Intermediate Hamiltonians for a regularized Yukawa well

In the continuum in three dimensions, H = −∇² + V(r) (ħ = 1, mass ½), with V(r) = −20(e^(−r) − e^(−3r))/r. Bound the lowest level E with ℓ = 0 and with ℓ = 1, by splitting off a solvable Coulomb Hamiltonian H₀ and projecting the rest on N functions. Errors, in brackets, are relative to the binding energy.

Bounds are rounded outwards (lower ones down, upper ones up), and the Sturmians' κ and Z in the safe direction. Errors come from the printed numbers.

Write H = H₀ + W with W > 0. By Cauchy–Schwarz, W ≥ Σ|i⟩(B⁻¹)ᵢⱼ⟨j| for any N functions, where Bᵢⱼ = ⟨i|1/W|j⟩. Bazley takes H₀'s lowest eigenstates, so the levels are bounded below by those of an N×N matrix, but capped at the first level of H₀ that is left out. Ritz's upper bound uses ⟨i|W|j⟩ in place of B⁻¹. Integrals and eigenvalues are enclosed in interval arithmetic, and errors are measured from the middle of a validated node count's interval. The tables give that matrix's lowest eigenvalue, the cap, and the resulting bounds.

For ℓ = 0, −9.3323351 < E < −9.3323350, and the next level is between −0.8631 and −0.8630. The base potential −8.1/r leaves W = (8.1 − 20e^(−r) + 20e^(−3r))/r. H₀'s levels begin −16.4025, −4.100625 and −1.8225, and its first two reduced radial functions are r e^(−81r/20) and (1 − 81r/40)r e^(−81r/40). In the first, ⟨1/W⟩ ≈ 0.485274, whose inverse 2.06069 replaces ⟨W⟩ ≈ 11.7620. For N = 2, with normalized functions, B ≈ [[0.4852739, −0.1108785], [−0.1108785, 0.4459038]] and B⁻¹ ≈ [[2.18482, 0.543279], [0.543279, 2.37773]].
N | matrix's lowest | cap | lower | Ritz | lower, next level
1 | −14.342 | −4.100625 | −14.35 (54%) | −4.64 (50%) | −4.11 (376%)
2 | −14.241 | −1.8225 | −14.25 (53%) | −6.64 (29%) | −1.823 (111%)
3 | −14.2101 | −6561/6400 | −14.22 (52%) | −6.90 (26%) | −1.700 (97%)
4 | −14.197 | −0.6561 | −14.20 (52%) | −6.99 (25%) | −1.700 (97%)
6 | −14.186 | −0.334745 | −14.19 (52%) | −7.06 (24%) | −1.699 (97%)

The deeper base −43/r, tuned for N = 6, has the levels −462.25, −1849/16 and −1849/36. In its lowest state, ⟨1/W⟩ ≈ 0.001744477, whose inverse 573.238 replaces ⟨W⟩ = 455521489/512072 ≈ 889.565. For N = 2, with normalized functions, B ≈ [[0.001744477, −0.0007069758], [−0.0007069758, 0.007668737]] and B⁻¹ ≈ [[595.486, 54.8974], [54.8974, 135.461]].
N | matrix's lowest | cap | lower | Ritz | lower, next level
1 | 111.0 | −1849/16 | −116 (1140%) | 428 (4690%) | −116 (13300%)
2 | −2.332 | −1849/36 | −51.4 (451%) | 4.6 (149%) | −51.4 (5860%)
3 | −9.438 | −1849/64 | −28.9 (210%) | −8.82 (5.5%) | −28.9 (3250%)
4 | −9.592 | −18.49 | −18.49 (98%) | −9.17 (1.7%) | −18.5 (2040%)
6 | −9.593 | −1849/196 | −9.60 (2.9%) | −9.17 (1.7%) | −9.44 (994%)
The cap sets the lower bound on E at N = 1, 2, 3 and 4.

Bound Coulomb states are not complete, but the Sturmians Sₙ, which are r e^(−κr) times Laguerre polynomials orthonormal in the weight 1/r, are. With a base −Z/r, they make H₀ + κ² diagonal, with entries 2κ(n + 1) − Z for n = 0, 1, …. Projecting W on Sₙ/r then proves E ≥ −κ² if that diagonal plus B⁻¹ is positive, and no omitted entry is negative. Any Z ≥ 7.7 keeps W positive, and Z is taken about as large as the omitted entries allow. The Ritz column uses its own κ, at which −κ² is its result. For N = 1, κ = 3.093 and Z = 12.3 give the entries −6.114 and 0.072, and B⁻¹ ≈ 6.11460 lifts the first to 0.00060. For N = 2, κ = 3.0575 and Z = 18 give the entries −11.885, −5.77 and 0.345. Then B ≈ [[0.08344973, −0.007939447], [−0.007939447, 0.08188279]], and the sum [[0.209836, 1.17273], [1.17273, 6.55629]] has determinant 0.00045.
N | κ | Z | lower | Sturmian Ritz | time
1 | 3.093 | 12.3 | −9.57 (2.5%) | −8.52 (8.7%) | 90 ms
2 | 3.0575 | 18 | −9.349 (0.18%) | −9.07 (2.8%) | 0.2 s
3 | 3.05508 | 24 | −9.3336 (0.014%) | −9.314 (0.20%) | 0.4 s
4 | 3.054947 | 30 | −9.33271 (0.0040%) | −9.33137 (0.010%) | 0.5 s
6 | 3.0548919 | 42 | −9.332365 (0.00032%) | −9.33191 (0.0046%) | 0.9 s
From below, one Sturmian beats the best result with six bound states.

For ℓ = 1, −2.14723 < E < −2.14722. With the base −8.1/r, H₀'s levels begin −4.100625, −1.8225 and −6561/6400, and its first two reduced radial functions are r²e^(−81r/40) and (1 − 27r/40)r²e^(−27r/20). In the first, ⟨1/W⟩ ≈ 0.604939, whose inverse 1.65306 replaces ⟨W⟩ ≈ 2.02983. For N = 2, with normalized functions, B ≈ [[0.604939, 0.101172], [0.101172, 0.507722]] and B⁻¹ ≈ [[1.71005, −0.340755], [−0.340755, 2.03748]].
N | matrix's lowest | cap | lower | Ritz
1 | −2.448 | −1.8225 | −2.45 (14%) | −2.070 (3.6%)
2 | −2.434 | −6561/6400 | −2.44 (14%) | −2.092 (2.6%)
3 | −2.425 | −0.6561 | −2.43 (13%) | −2.100 (2.2%)
4 | −2.421 | −0.455625 | −2.43 (13%) | −2.103 (2.1%)
6 | −2.416 | −0.256289 | −2.42 (13%) | −2.106 (1.9%)

The deeper base −23/r, tuned for N = 6, has the levels −529/16, −529/36 and −529/64. In its lowest state, ⟨1/W⟩ ≈ 0.027480344, whose inverse 36.3896 replaces ⟨W⟩ ≈ 47.6827. For N = 2, with normalized functions, B ≈ [[0.0274803, −0.00933324], [−0.00933324, 0.0616074]] and B⁻¹ ≈ [[38.3636, 5.81191], [5.81191, 17.1123]].
N | matrix's lowest | cap | lower | Ritz
1 | 3.327 | −529/36 | −14.7 (585%) | 14.7 (785%)
2 | −2.1286 | −529/64 | −8.27 (285%) | −2.01 (6.4%)
3 | −2.1801 | −5.29 | −5.29 (146%) | −2.097 (2.3%)
4 | −2.1804 | −529/144 | −3.68 (71%) | −2.100 (2.2%)
6 | −2.1804 | −529/256 | −2.181 (1.6%) | −2.102 (2.1%)
The cap sets the lower bound on E at N = 1, 2, 3 and 4.

With Sturmians, the entries are 2κ(n + 2) − Z. For N = 1, κ = 1.531 and Z = 9.1 give the entries −2.976 and 0.086, and B⁻¹ ≈ 2.97735 lifts the first to 0.0014. For N = 2, κ = 1.482 and Z = 11.8 give the entries −5.872, −2.908 and 0.056. Then B ≈ [[0.16139635, 0.042290080], [0.042290080, 0.14203020]], and the sum [[0.848236, −2.00098], [−2.00098, 4.72856]] has determinant 0.0070.
N | κ | Z | lower | Sturmian Ritz | time
1 | 1.531 | 9.1 | −2.35 (9.4%) | none found | 90 ms
2 | 1.482 | 11.8 | −2.197 (2.3%) | −1.95 (9.2%) | 0.3 s
3 | 1.4731 | 14.7 | −2.171 (1.1%) | −2.114 (1.5%) | 0.4 s
4 | 1.469 | 17.6 | −2.158 (0.50%) | −2.120 (1.3%) | 0.5 s
6 | 1.46598 | 23 | −2.1491 (0.087%) | −2.133 (0.66%) | 1 s
From below, three Sturmians beat the best result with six bound states.